Ground-state bootstrap of a Kerr oscillator with three-photon driving

A bosonic mode a has, with no cut-off on the number of quanta,
  H = a†²a² − 3a†a − (a†³ + a³).
Bound its lowest eigenvalue E₀ on both sides.

Bounds are rounded outwards (lower ones down, upper ones up). Widths, growth factors and percentages come from the printed numbers, and keep two significant digits.

H conserves a†a modulo 3. Means are taken in a ground state, averaged over all phase rotations that fix H and complex conjugation, so they are real. The equation of motion is
  [a, H] = 2a†a² − 3a†² − 3a
For y(m, n) = ⟨a†ᵐaⁿ⟩, stationarity is the recursion
  2(m − n) y(m + 1, n + 1) + 3n y(m + 2, n − 1) − 3m y(m − 1, n + 2) + (m − n)(m + n − 4) y(m, n) + 3n(n − 1) y(m + 1, n − 2) − 3m(m − 1) y(m − 2, n + 1) + n(n − 2)(n − 1) y(m, n − 3) − m(m − 2)(m − 1) y(m − 3, n) = 0
Some of its first cases, as ⟨[O, H]⟩ = 0, are
  O = a³: 6⟨a†a⁴⟩ − 9⟨a†²a²⟩ − 3⟨a³⟩ − 18⟨a†a⟩ − 6 = 0
  O = a†a⁴: 6⟨a†²a⁵⟩ + 3⟨a⁶⟩ − 12⟨a†³a³⟩ + 3⟨a†a⁴⟩ − 36⟨a†²a²⟩ − 24⟨a†a⟩ = 0
No operator lowers the ground energy, so ⟨O†[H, O]⟩ ≥ 0:
  O = a: −2⟨a†²a²⟩ + 3⟨a³⟩ + 3⟨a†a⟩ ≥ 0
  O = a†: 2⟨a†²a²⟩ − 3⟨a³⟩ + ⟨a†a⟩ − 3 ≥ 0
  O = a†a: 9⟨a³⟩ ≥ 0
  O = a²: −4⟨a†³a³⟩ + 6⟨a†a⁴⟩ + 4⟨a†²a²⟩ + 6⟨a³⟩ ≥ 0
  O = a†²: 4⟨a†³a³⟩ − 6⟨a†a⁴⟩ + 20⟨a†²a²⟩ − 18⟨a³⟩ + 8⟨a†a⟩ − 8 ≥ 0

For a short certificate, H equals −17.7 + Σ v†Gv, where the positive pivots of G's Gaussian elimination show that it is a sum of squares:
  v = (a†a, 1), G = [0.49, −2.745; −2.745, 15.7], pivots ≈ 0.49, 0.32
    v†Gv = 0.49a†²a² − 5a†a + 15.7
  v = (a², a†), G = [0.51, −1; −1, 2], pivots ≈ 0.51, 0.039
    v†Gv = 0.51a†²a² − (a†³ + a³) + 2a†a + 2
So E₀ ≥ −17.7. With squares only, the optimum has ⟨(a†a − 5)(a†a − 6)⟩ = −0.25, which no whole number of quanta allows. Imposing (a†a − 3)(a†a − 4) ≥ 0, (a†a − 4)(a†a − 5) ≥ 0 and (a†a − 5)(a†a − 6) ≥ 0, chosen near the mean number of quanta that diagonalization gives, closes 2.7% of its distance from the best upper bound found below.

By themselves, squares O†O with O above degree 2 add nothing, since their leading terms can't cancel. They count in the rows that impose both ⟨O†O⟩ ≥ 0 and ⟨O†[H, O]⟩ ≥ 0, which do not use the products. The table has the least and greatest ⟨H⟩ that the constraints allow, for all O up to a degree, from exactly checked semidefinite duals. The width between them is relative to 0.292, the best upper bound's gain over the best coherent state, whose energy is about −12.393.

constraints | free moments | lower | upper | width | seconds
squares only | 3 | −17.120 | none | — | 0.02
squares and such products | 3 | −17.001 | none | — | 0.03
both, degree 2 | 4 | −17.120 | −2.673 | 49 | 0.05
both, degree 3 | 6 | −13.884 | −5.280 | 29 | 0.06
both, degree 4 | 8 | −12.864 | −11.255 | 5.5 | 0.09
both, degree 5 | 9 | −12.701 | −12.638 | 0.22 | 0.1
both, degree 6 | 11 | −12.684658439 | −12.6764 | 0.028 | 0.2
both, degree 7 | 13 | −12.684658439 | −12.684658438 | 3.4×10⁻⁹ | 0.3

A trial state with 70 oscillator states gives E₀ ≤ −12.684658438. With constraints left out at degree 6, each bound's distance from the opposite end of the best interval, [−12.684658439, −12.684658438], grows by the factor in brackets:

restriction | lower | upper
O above degree 2 only annihilates | −16.440 (×3.8×10⁹) | −4.531 (×990)
O above degree 2 has at most one creation operator | −12.945 (×2.6×10⁸) | −10.836 (×220)
⟨O†[H, O]⟩ ≥ 0 only to degree 5, stationarity kept | −12.684658439 (×1.0) | −12.665 (×2.4)
⟨O†O⟩ only to degree 5 | −12.684658439 (×1.0) | −12.640 (×5.4)

With ⟨H⟩ at most the trial state's energy, the constraints bound other means, beside uncertified values. Diagonalization finds the two lowest levels within 10⁻⁸ of each other. The bounds cover every ground state's symmetry average.

mean of | certified at degree 6 | an optimum with squares only
a†a | [4.59, 4.77] | 5.56
a†²a² | [22.40, 23.22] | 25.31

The best coherent state, rounded to a = 2.2, gives E₀ ≤ −12.390. On the Fock states |2⟩, |5⟩, |8⟩, |11⟩, |14⟩,
  H = [−4, −2√15, 0, 0, 0; −2√15, 5, −4√21, 0, 0; 0, −4√21, 32, −3√110, 0; 0, 0, −3√110, 77, −2√546; 0, 0, 0, −2√546, 140],
and the vector (0.9, 1, 0.58, 0.24, 0.07) gives E₀ ≤ −12.626.